First hole band in a continuum model of twisted bilayer MoSe₂ at 3°, with a 5 meV bias

Take a moiré period of 6.3 nm and a mass of 0.6 mₑ, rounded so that a wave p = (h, j), in reciprocal vectors 60° apart, costs 84|p|² = 84(h² + hj + j²) meV. Summing over g = (1, 0), (−1, 1), (0, −1), and with illustrative couplings, one valley's holes see −10 Σ cos(g·r + 50°) + 2.5 in layer 1 and −10 Σ cos(g·r − 50°) − 2.5 in layer 2. Tunnelling out of layer 2 multiplies by −13 Σ exp(iq·r), over q = (−1/3, −1/3), (2/3, −1/3), (−1/3, 2/3). Bloch vector k has p = k + G + K in layer 1 and k + G − K in layer 2, with K = (1/3, 1/3). G is any reciprocal vector. With bands E₁(k) ≤ E₂(k) ≤ …, bound the first one's width W and the gap Δ = min E₂ − max E₁, and test whether the band is topological.

Bounds not marked as approximate are rounded outwards (lower ones down, upper ones up), scaled squared distances up and margins down. Percentages and bounds on W and Δ come from the printed numbers.

The potential is at least −21.8 and the tunnelling at most 39 in norm, so H ≥ 84|p|² − 60.8. Using that on the waves beyond a cutoff, in the Schur complement, gives a lower matrix to set against Ritz's. At Γ and ±K, combine each wave with its turns by 120°, which takes (1, 0) to (−1, 1), and by 240°, weighted by 1, ωᵐ and ω²ᵐ, with ω = exp(2πi/3). H conserves this rotation index m, and the waves with |p|² ≤ 1/3 give these small matrices:

k | m | layer: diagonal entry | size of coupling | lowest level ≤ | with more waves
Γ | 0 | 1: 28 + 2.5 − 10 cos 50° ≈ 24.07; 2: 28 − 2.5 − 10 cos 50° ≈ 19.07 | 26 | −4.5 | [−8.2, −8.1]
Γ | 1 | 1: 28 + 2.5 − 10 cos 170° ≈ 40.35; 2: 28 − 2.5 − 10 cos 170° ≈ 35.35 | 13 | 24.7 | [18.5, 18.6]
Γ | 2 | 1: 28 + 2.5 − 10 cos 290° ≈ 27.08; 2: 28 − 2.5 − 10 cos 290° ≈ 22.08 | 13 | 11.4 | [9.9, 10.0]
K | 0 | 1: 28 + 2.5 − 10 cos 50° ≈ 24.07; 2: −2.5 | 13√3 | −15.3 | [−19.1, −19.0]
K | 1 | 1: 28 + 2.5 − 10 cos 290° ≈ 27.08 | – | 27.1 | [20.9, 21.0]
K | 2 | 1: 28 + 2.5 − 10 cos 170° ≈ 40.35 | – | 40.4 | [29.9, 30.0]
−K | 0 | 1: 2.5; 2: 28 − 2.5 − 10 cos 50° ≈ 19.07 | 13√3 | −13.2 | [−17.2, −17.1]
−K | 1 | 2: 28 − 2.5 − 10 cos 290° ≈ 22.08 | – | 22.1 | [16.7, 16.8]
−K | 2 | 2: 28 − 2.5 − 10 cos 170° ≈ 35.35 | – | 35.4 | [26.4, 26.5]

In the whole zone |k| ≤ 1/√3, and one lower matrix serves for all levels below 22 if the omitted waves lie higher:

waves | omitted waves at least | upper − lower for E₁ and E₂ at the corners
24 | 84(√(13/3) − 1/√3)² − 60.8 ≈ 129 | up to about 0.35
42 | 84(√(19/3) − 1/√3)² − 60.8 ≈ 255 | up to about 0.0052

The rotations and a mirror with complex conjugation leave 1/6 of the zone, a triangle with corners Γ = (0, 0), K′ = (2/3, −1/3) and K = (1/3, 1/3) (K′ is equivalent to −K). Cut it into cells, and let μ ≤ E₁ be the lower matrix's least eigenvalue. For any point c, μ − 84|k − c|² is concave in k, so its least value at the corners bounds the whole cell. With rounded entries, four triangles give E₁ ≥ −22.3:

corners | μ there | c | 84 × squared distance to c | least difference
Γ, (1/3, −1/6), (1/6, 1/6) | −8.2, −14.1, −15.1 | (0.24, 0.02) | 5.3, 2.2, 1.4 | −16.5
(1/6, 1/6), (1/3, −1/6), K | −15.1, −14.1, −19.1 | (0.33, 0.14) | 2.0, 7.9, 3.2 | −22.3
(1/3, −1/6), (1/2, 0), K | −14.1, −17.1, −19.1 | (0.33, 0.14) | 7.9, 2.1, 3.2 | −22.3
(1/3, −1/6), K′, (1/2, 0) | −14.1, −17.2, −17.1 | (0.57, −0.17) | 4.7, 1.7, 1.9 | −19.0

From above, freeze each cell's lowest state at its centre. Its energy is convex in k, so the corners prove E₁ ≤ −5.3:

corners | frozen state's energy there
Γ, (1/6, −1/12), (1/6, 1/6) | −5.3, −8.7, −11.8
(1/6, −1/12), (1/3, −1/6), (1/6, 1/6) | −9.2, −12.0, −11.0
(1/6, 1/6), (1/3, −1/6), K | −14.4, −6.6, −15.9
(1/3, −1/6), K′, K | −11.4, −11.2, −7.8

E₂ is bounded from below like E₁, after adding to the lower matrix a large multiple of the projector on the centre's lowest state, which has rank one. Conversely, E₁ ≤ −19.035 at K, E₁ ≥ −8.147 at Γ and E₂ ≤ 9.973 at Γ, so Δ ≤ 18.120 and W ≥ 10.888. The slack is the distance to that, as a share of it. Now bisect the worst cell repeatedly, each half keeping its parent's bound if that is better. Here the corner values and distances aren't rounded.

triangles, at most | min E₁ ≥ | max E₁ ≤ | min E₂ ≥ | W ≤ | slack | time
4 | −22.2 | −5.3 | 6.0 | 16.9 | 55% | 88 ms
16 | −19.056 | −8.121 | 9.458 | 10.935 | 0.43% | 0.4 s
64 | −19.056 | −8.146 | 9.972 | 10.910 | 0.20% | 1.2 s

So 10.888 ≤ W ≤ 10.910 and 18.118 ≤ Δ ≤ 18.120 meV. The band is isolated, with Δ/W ≥ 1.6, and has m = 0, 0 and 0 at Γ, K and −K. Up to sign, their sum is the Chern number modulo 3, so that is a multiple of 3, perhaps zero.

As the bias (half of which is added to layer 1, and half taken from the last layer) varies from its 5 meV, these are the lowest state's m and the least margin by which it lies below the next:

bias | Γ | K | −K
0 | 0, by 18 | 0, by 36 | 0, by 36
5 | 0, by 18 | 0, by 39 | 0, by 33
15 | 0, by 17 | 0, by 46 | 0, by 28
40 | 0, by 13 | 0, by 62 | 0, by 18
80 | 0, by 9.8 | 0, by 71 | 0, by 11